Lower bounds from spin-reflection positivity for a C₁₁H₁₁ radical with one square in the Pariser–Parr–Pople model

The molecule is C₁₁H₁₁, with the SMILES [CH2]C(=C)C=CC1=C(C=C)C=C1. Its 11 carbons, numbered in that order, have one π orbital each, and the 11 bonds are 1–2–3, 4–5–6–7–8–9, 10–11, 2–4, 6–11 and 7–10. The Hamiltonian is H = −t Σ hᵢⱼ + U Σ nᵢ↑nᵢ↓ + Σ Vᵢⱼ(nᵢ − 1)(nⱼ − 1), where hᵢⱼ = Σσ (c†ᵢσ cⱼσ + h.c.) hops along a bond. Here t = 2.4 eV and U = 11.26 eV. The geometry is idealized as flat, with bonds of 1.4 Å, regular rings, radial bonds from the rings and 120° angles in the chains; 1–2–4–5, 2–4–5–6, 4–5–6–7 and 6–7–8–9 are trans. The last sum has each pair of atoms once. At r Å apart, Vᵢⱼ is Ohno's form U/√(1 + (Ur/14.4)²) rounded to 0.01 eV, which at the shortest distances gives 7.59 eV at 1.40 Å, 6.11 eV at 1.98 Å and 5.25 eV at 2.425 Å.

E(M) is the lowest energy of this finite lattice model with 11 π electrons and Sᶻ = M, that is, with total spin at least M. We certify these energies and the spin gap.

Bounds are rounded outwards (lower ones down, upper ones up), unless marked ≈. Differences and percentages come from the printed numbers.

Atoms 1, 3, 4, 6, 8 and 10 form one sublattice, against five in the other, and we start from half the difference, M = 1/2. Exchange particles and holes for the down spins, with a sign on one sublattice. A state becomes a 462×462 matrix W, indexed by the occupations a of six up electrons and b of six down holes. H acts as L(W) = TW + WT + D∘W, where T is the spinless hopping, ∘ multiplies entries, and D(a, b) = ½Σᵢⱼ Vᵢⱼ(aᵢ − bᵢ)(aⱼ − bⱼ) with Vᵢᵢ = 11.26 eV. Moving one electron from atom 1 to 2 costs D = 11.26 − 7.59 = 3.67 eV. The matrix V has no eigenvalue below 1.72 eV, so the cross term −a·Vb is minus a Gram matrix.

Replacing a Hermitian W by |W| can't raise that term and changes no other, so some lowest state has W₀ ⪰ 0 (Lieb). If W ≻ 0 and L(W) ⪰ eW, then E(1/2) tr(W₀W) = tr(W₀L(W)) ≥ e tr(W₀W). This matrix form of Barta's bound needs only 462×462 factorizations for 213,444 amplitudes. The Hückel levels are ±5.562, ±4.408, ±2.903, ±2.136 and 0 (three times) eV. W = 1 has L(W) = 2T, so the lowest six give e ≈ 2×(−15.009) = −30.018 eV. The best determinant found gives −20.43302 eV and a converged Lanczos vector −21.50872 eV. Errors below are measured from the latter, as shares of the correlation energy between the two, 1.07570 eV.

The matrix exp(−βT) is a projected spin-density-wave state, and multiplying its entries by exp(−gD), a Jastrow factor, keeps it positive (β and g are in 1/eV). With tr W² = 1 and δ = 10⁻⁷ added to the diagonal, the largest e and the Rayleigh quotient bracket E(1/2) (a dash is below −100):

β | g = 0 | g = 0.02 | g = 0.05 | g = 0.07 | g = 0.1
0.3 | [−32, −19.9] | [−24.0, −19.7] | [−23.2, −19.2] | [−23.4, −18.7] | [−23.9, −17.8]
0.5 | [–, −20.62] | [−69, −20.89] | [−25.2, −21.00] | [−22.43, −20.90] | [−22.9, −20.52]
0.7 | [–, −20.2] | [–, −20.78] | [−37, −21.20] | [−24.9, −21.29] | [−23.0, −21.17]
1.5 | [–, −19.4] | [–, −20.1] | [−63, −20.88] | [−45, −21.16] | [−34, −21.30]
3 | [–, −19.2] | [–, −20.0] | [−85, −20.78] | [−72, −21.08] | [−60, −21.25]
10 | [–, −19.2] | [–, −20.0] | [–, −20.77] | [–, −21.07] | [–, −21.25]

The best lower bound here, at β = 0.5 and g = 0.07, errs by 86%, and the best upper bound, at β = 1.5 and g = 0.1, by 19%. The latter state's own lower bound is worse than that of W = 1. Lanczos vectors grown from W = 1 needn't be positive, so δ is tuned for their lower bounds.

steps | least eigenvalue of W | δ | E(1/2) ≥ | error | E(1/2) ≤ | error
4 | −0.03 | 0.1 | −25.22 | 345% | −18.295 | 299%
8 | −0.009 | 0.03 | −23.03 | 141% | −21.272 | 22%
12 | −0.002 | 0.03 | −23.87 | 220% | −21.463 | 4.3%
16 | −9×10⁻⁴ | 0.03 | −23.92 | 224% | −21.477 | 2.9%
24 | −4×10⁻⁴ | 0.003 | −22.08 | 53% | −21.5025 | 0.58%
32 | −3×10⁻⁴ | 0.003 | −23.78 | 211% | −21.5059 | 0.26%
48 | −2×10⁻⁵ | 10⁻⁴ | −21.71 | 19% | −21.50871 | 0.00093%

After 138 Lanczos steps, W's eigenvalues begin 0.738, 0.503, 0.233, 0.151 and 0.147, and one of the 462 is below 10⁻⁷. With δ = 10⁻⁹ it proves −21.50873 ≤ E(1/2) ≤ −21.50872 eV, in 3.7 s. Other sectors go the same way.

M | size of W | free electrons | E(M) ≥ | E(M) ≤ | E(M) − E(M − 1)
1/2 | 462 | −30.018 | −21.5088 | −21.5087 | –
3/2 | 330 | −30.018 | −21.3051 | −21.3050 | [0.2036, 0.2038]
5/2 | 165 | −25.746 | −18.1591 | −18.1590 | [3.1459, 3.1461]
7/2 | 55 | −19.940 | −14.1286 | −14.1285 | [4.0304, 4.0306]
9/2 | 11 | −11.124 | −7.8592 | −7.8591 | [6.2693, 6.2695]
11/2 | 1 | 0.000 | 0.0000 | 0.0000 | [7.8591, 7.8592]

So the ground state is a doublet, and the lowest state of higher spin is 0.2036 to 0.2038 eV above it, against 0.000 eV for free electrons.